Choosing moments to bound the energy of a wheel with 8 spokes in the Hubbard model

The nine sites have one orbital each, and the 16 bonds are 1–2–…–9, 1–8, 1–9, 2–9, 3–9, 4–9, 5–9, 6–9 and 7–9. The Hamiltonian is H = −t Σ hᵢⱼ + U Σ nᵢ↑nᵢ↓, where hᵢⱼ = Σσ (c†ᵢσ cⱼσ + h.c.) hops along a bond. Here t = 1 and U = 8, so energies are in units of t.

E₀ is the lowest energy of this finite lattice model with 10 electrons. Which of 10 families of constraints raise a lower bound on it most cheaply?

Bounds are rounded outwards (lower ones down, upper ones up), and in the table of candidates, shares between 1.5% and 2% are rounded down. Unless stated otherwise, gaps and percentages come from the printed numbers.

The one-electron levels are −4, −1.414 (twice), 0 (twice), 1.414 (twice) and 2 (twice), so 10 free electrons close a shell below a gap of 1.414, at a total of −13.66. With the interaction, the best determinant found, with Sᶻ = 1, gives E₀ ≤ 3.379, and a Lanczos vector of spin 0 over 15,876 determinants gives E₀ ≤ 2.233. Their difference, 1.146, serves as the correlation energy.

A ground state makes the matrix ⟨A†B⟩ positive semidefinite for A, B in any list of operators, and has ⟨A†(Σnᵢ − 10)⟩ = 0, so the least ⟨H⟩ under these conditions is a lower bound. The first list has 1, cᵢσ, nᵢ, nᵢ↑nᵢ↓, cᵢ↑cᵢ↓, the spins Sᵢ and their adjoints. Averaging over spin rotations and the 16 permutations of the sites that preserve H leaves 35 unknown moments, and the bound is −5.314. No state has the optimal moments found. They make site 9 empty, single and double with probabilities p₀ = 0.000, p₁ = 1.000 and p₂ = 0.000, for which Cauchy–Schwarz limits √(⟨h₁₉⟩² + ⟨h₂₉⟩² + ⟨h₃₉⟩² + ⟨h₄₉⟩² + ⟨h₅₉⟩² + ⟨h₆₉⟩² + ⟨h₇₉⟩² + ⟨h₈₉⟩²) to √(8p₁)(√p₀ + √p₂) = 0.00, yet they have √(0.707² + 0.707² + 0.707² + 0.707² + 0.707² + 0.707² + 0.707² + 0.707²) = 2.00.

At site 1 the equations of motion are
  [c₁↑, H] = −c₂↑ − c₈↑ − c₉↑ + 8n₁↓c₁↑,
  [n₁↓c₁↑, H] = 8n₁↓c₁↑ − (n₁↓c₂↑ − S⁻₁c₂↓ + c†₂↓c₁↑c₁↓) − (n₁↓c₈↑ − S⁻₁c₈↓ + c†₈↓c₁↑c₁↓) − (n₁↓c₉↑ − S⁻₁c₉↓ + c†₉↓c₁↑c₁↓).
They suggest some of these 10 candidates, each taken together with adjoints, spin-rotated images and i ↔ j:
- Hubbard operators: nᵢ↓cᵢ↑ on the 9 sites
- bond hops: c†ᵢσ cⱼσ′ on the 16 bonds
- spin-dressed electrons: Sᶻᵢcⱼ↑ + S⁻ᵢcⱼ↓ on the 16 bonds
- pair-dressed holes: c†ⱼ↓cᵢ↑cᵢ↓ on the 16 bonds
- assisted hops: Σσ (nᵢ,−σ − ½)c†ᵢσ cⱼσ on the 16 bonds
- spin-dressed Hubbard operators: Sᶻᵢ(nⱼ↓ − ½)cⱼ↑ + S⁻ᵢ(nⱼ↑ − ½)cⱼ↓ on the 16 bonds
- distant charge dressings: nᵢcₖ↑ on the 20 pairs i, k two bonds apart
- distant pairs: cᵢσ cₖσ′ on the 20 pairs i, k two bonds apart
- two-site density matrices: ρ ⪰ 0 on the 16 bonds
- three-site density matrices: ρ ⪰ 0 on the 36 connected triples

Each round tries every candidate left. The table gives the share of the remaining gap that it closes, and in brackets the moments that it adds. Of those that close at least 2% and a third of the round's largest share, the best per added moment is kept. A row ends when its family is kept. We stop after six rounds. Figures for sets whose bounds aren't printed use unrounded values.

candidate | round 1 | round 2 | round 3 | round 4 | round 5 | round 6
Hubbard operators | 72% (11)
bond hops | 66% (64) | 0% (61) | 1% (49) | 5% (49) | 0.4% (49) | 0.4% (29)
spin-dressed electrons | 0% (58) | 52% (65)
pair-dressed holes | 25% (55) | 1% (67) | 10% (96) | 5% (136) | 8% (136) | 7% (93)
assisted hops | 38% (120) | 7% (112) | <0.1% (109) | 5% (102) | <0.1% (102) | 1% (48)
spin-dressed Hubbard operators | 0% (66) | 10% (65) | 20% (91)
distant charge dressings | 5% (68) | 2% (74) | 1% (133) | 5% (185) | 1% (185) | 1.5% (165)
distant pairs | 9% (51) | 0% (48) | 1% (48) | 1% (48) | 1% (48) | 0% (44)
two-site density matrices | 29% (5) | 14% (0) | <0.1% (0) | 9% (0)
three-site density matrices | 69% (221) | 28% (210) | 16% (173) | 17% (144) | 9% (144)

round | added | moments | largest block | seconds for the kept set | E₀ ≥ | gap/correlation energy
1 | Hubbard operators | 46 | 6 | 0.06 | 0.084 | 188%
2 | spin-dressed electrons | 111 | 14 | 0.1 | 1.197 | 90%
3 | spin-dressed Hubbard operators | 202 | 22 | 0.2 | 1.409 | 72%
4 | two-site density matrices | 202 | 22 | 0.1 | 1.480 | 66%
5 | three-site density matrices | 346 | 22 | 0.4 | 1.551 | 60%
6 | pair-dressed holes | 439 | 30 | 0.5 | 1.597 | 55%

The spin-dressed electrons work together with the Hubbard operators: they raise the bound by under 0.001 in round 1, but by 1.113 in round 2. Once the Hubbard operators are in, the gain from three-site density matrices falls from 5.180 to 0.602. Leaving one family out of the final set multiplies its gap by 2.1 (Hubbard operators), 1.66 (spin-dressed electrons), 1.26 (spin-dressed Hubbard operators), 1.00 (two-site density matrices), 1.09 (three-site density matrices) and 1.07 (pair-dressed holes).

Here are some uncertified moments of the optima found, beside the symmetry-averaged trial state's. Spin correlations are left out where the energy needn't fix them yet.

moment | round 1 | round 2 | round 6 | trial state
⟨n₁⟩ | 1.104 | 1.111 | 1.111 | 1.112
⟨n₉⟩ | 1.169 | 1.110 | 1.114 | 1.101
⟨n₁↑n₁↓⟩ | 0.129 | 0.139 | 0.142 | 0.141
⟨n₉↑n₉↓⟩ | 0.182 | 0.174 | 0.186 | 0.194
⟨h₁₂⟩ | 0.740 | 0.665 | 0.656 | 0.554
⟨h₁₉⟩ | 0.462 | 0.472 | 0.467 | 0.490
⟨S₁·S₂⟩ | – | −0.239 | −0.206 | −0.137
⟨S₁·S₉⟩ | – | −0.071 | −0.070 | −0.067

The mean occupations per one-electron orbital, each rounded on its own, are:

level | round 1 | round 2 | round 6 | trial state
−4.000 | 1.989 | 1.840 | 1.840 | 1.831
−1.414 | 1.809 | 1.732 | 1.715 | 1.599
0.000 | 1.183 | 1.415 | 1.415 | 1.454
1.414 | 0.513 | 0.489 | 0.485 | 0.540
2.000 | 0.500 | 0.444 | 0.465 | 0.491

With the multipliers checked in interval arithmetic, the families kept give 1.597 ≤ E₀ ≤ 2.233. For other values of U, here is the bracket with the first list and Hubbard operators, and the share of it that one more family closes.

U | −8 | −2 | 1 | 2 | 4 | 16
E₀ ≤ | −44.291 | −19.832 | −10.939 | −8.447 | −4.116 | 11.455
E₀ ≥ | −45.643 | −20.219 | −11.058 | −8.874 | −5.356 | 9.028
bond hops | 1% | 0% | <0.1% | 2% | 3% | 0%
spin-dressed electrons | 15% | 36% | 57% | 58% | 55% | 59%
pair-dressed holes | 24% | 10% | 3% | 2% | 1% | 1%
assisted hops | 1% | 0% | 0% | 0% | 0% | 33%
spin-dressed Hubbard operators | 12% | 12% | 8% | 8% | 7% | 26%
distant charge dressings | 9% | 19% | 16% | 12% | 6% | 1%
distant pairs | 0% | 0% | 0% | 0% | 0% | 0%
two-site density matrices | 0.1% | 0% | 0% | 0% | 1% | 36%
three-site density matrices | 23% | 5% | 7% | 13% | 19% | 46%